Three spinless fermions in a double well, in one dimension

Three spinless fermions (ħ = m = 1) move in the continuum on the whole line, in the potential v(x) = −4 exp(−(x + 1.5)²) − 5 exp(−(x − 1.5)²). They have the softened dipolar repulsion w(r) = 1/(r² + 0.5625)^(3/2). E is the lowest level, and E′ the second level.

Bounds, including those on v and orbital energies, are rounded outwards (lower ones down, upper ones up). Gaps come from the printed numbers.

Cutting the line at ±12 with Neumann conditions can only lower E, and v ≥ −0.001 outside. With one, two or three particles out there, their repulsion dropped and the rest bounded as below, the energy is at least −6.353 − 0.001 = −6.354, −3.616 − 2 × 0.001 = −3.618 or −3 × 0.001 = −0.003. So a lower bound for |x| < 12 holds on the whole line, up to −6.354.

Inside the cuts, orbitals 1 to 7 have energies of at least −3.616, −2.787, −1.361, −0.751, −0.012, 0.013, 0.036. Dropping w gives E ≥ −3.616 − 2.787 − 1.361 = −7.764.

A preliminary trial state gives E ≤ −7.08. Bazley's inequality w ≥ P[P(w + c)⁻¹P]⁻¹P − c holds for any projection P and shift c > 0. If P keeps the orbital products with energy under the cutoff −7.08 + 3c, all others stay at or above −7.08, and a finite matrix gives the bound. Projected singly, the pairs in the orbitals (1,2,3), even or odd under exchange, would trade means for harmonic means:
pair | number | ⟨w⟩ | 1/⟨1/(w + 0.2)⟩ − 0.2
(1,2) odd | 1 | 0.054 − 0.004 ≈ 0.050 | 0.043
(1,3) odd | 1 | 0.822 − 0.295 ≈ 0.527 | 0.308
(2,3) odd | 1 | 0.190 − 0.054 ≈ 0.136 | 0.075
First order is about −7.764 + 0.050 + 0.527 + 0.136 ≈ −7.051. The cutoff −6.48 keeps two states and gives −7.277. The best trial state's main configurations in the first eight orbitals have these uncertified weights.
orbitals | energy | in that matrix's lowest state | in the best trial state (hard-wall orbitals)
(1,2,3) | −3.616 − 2.787 − 1.361 = −7.764 | 0.9999 | 0.9834
(1,2,5) | −3.616 − 2.787 − 0.012 = −6.415 | left out | 0.0042
(1,3,4) | −3.616 − 1.361 − 0.751 = −5.728 | left out | 0.0016
(1,2,4) | −3.616 − 2.787 − 0.751 = −7.154 | 0.0001 | 0.0010
(2,3,4) | −2.787 − 1.361 − 0.751 = −4.899 | left out | 0.0010
(1,2,7) | −3.616 − 2.787 + 0.036 = −6.367 | left out | 0.0009
(2,3,5) | −2.787 − 1.361 − 0.012 = −4.160 | left out | 0.0008
all others | – | under 0.0005 | 0.0071

Rayleigh–Ritz with walls at ±12 gives upper bounds, and gaps are relative to w's effect, 0.672.
c | cutoff | Neumann states | lower | upper | gap | time
0.2 | −6.48 | 2 | −7.28 | −7.04 | 36% | 60 ms
0.5 | −5.58 | 12 | −7.21 | −7.06 | 22% | 60 ms
1 | −4.08 | 36 | −7.148 | −7.072 | 11% | 80 ms
2 | −1.08 | 262 | −7.112 | −7.088 | 3.6% | 0.18 s
3 | 1.92 | 900 | −7.1013 | −7.0920 | 1.4% | 0.82 s
So −7.1013 ≤ E ≤ −7.0920. Removing particles in turn leaves two particles in [−6.35298, −6.35297], costing 0.73902 to 0.74833, then one particle in [−3.61521, −3.61520], costing 2.73776 to 2.73778.

The same method encloses the other state.
state | bound without w (inside the cuts) | main orbitals and weight | lower | upper | minus E
second level | −7.154 | (1,2,4), 94% | −6.5614 | −6.5541 | [0.5306, 0.5472]

Other repulsions give:
w | E | E′ − E
0.1/(r² + 0.5625)^(3/2) | [−7.69173, −7.69125] | [0.60451, 0.60543]
0.25/(r² + 0.5625)^(3/2) | [−7.5888, −7.5862] | [0.5938, 0.5988]
0.5/(r² + 0.5625)^(3/2) | [−7.4234, −7.4150] | [0.5723, 0.5882]
1.5/(r² + 0.5625)^(3/2) | [−6.819, −6.784] | [0.441, 0.498]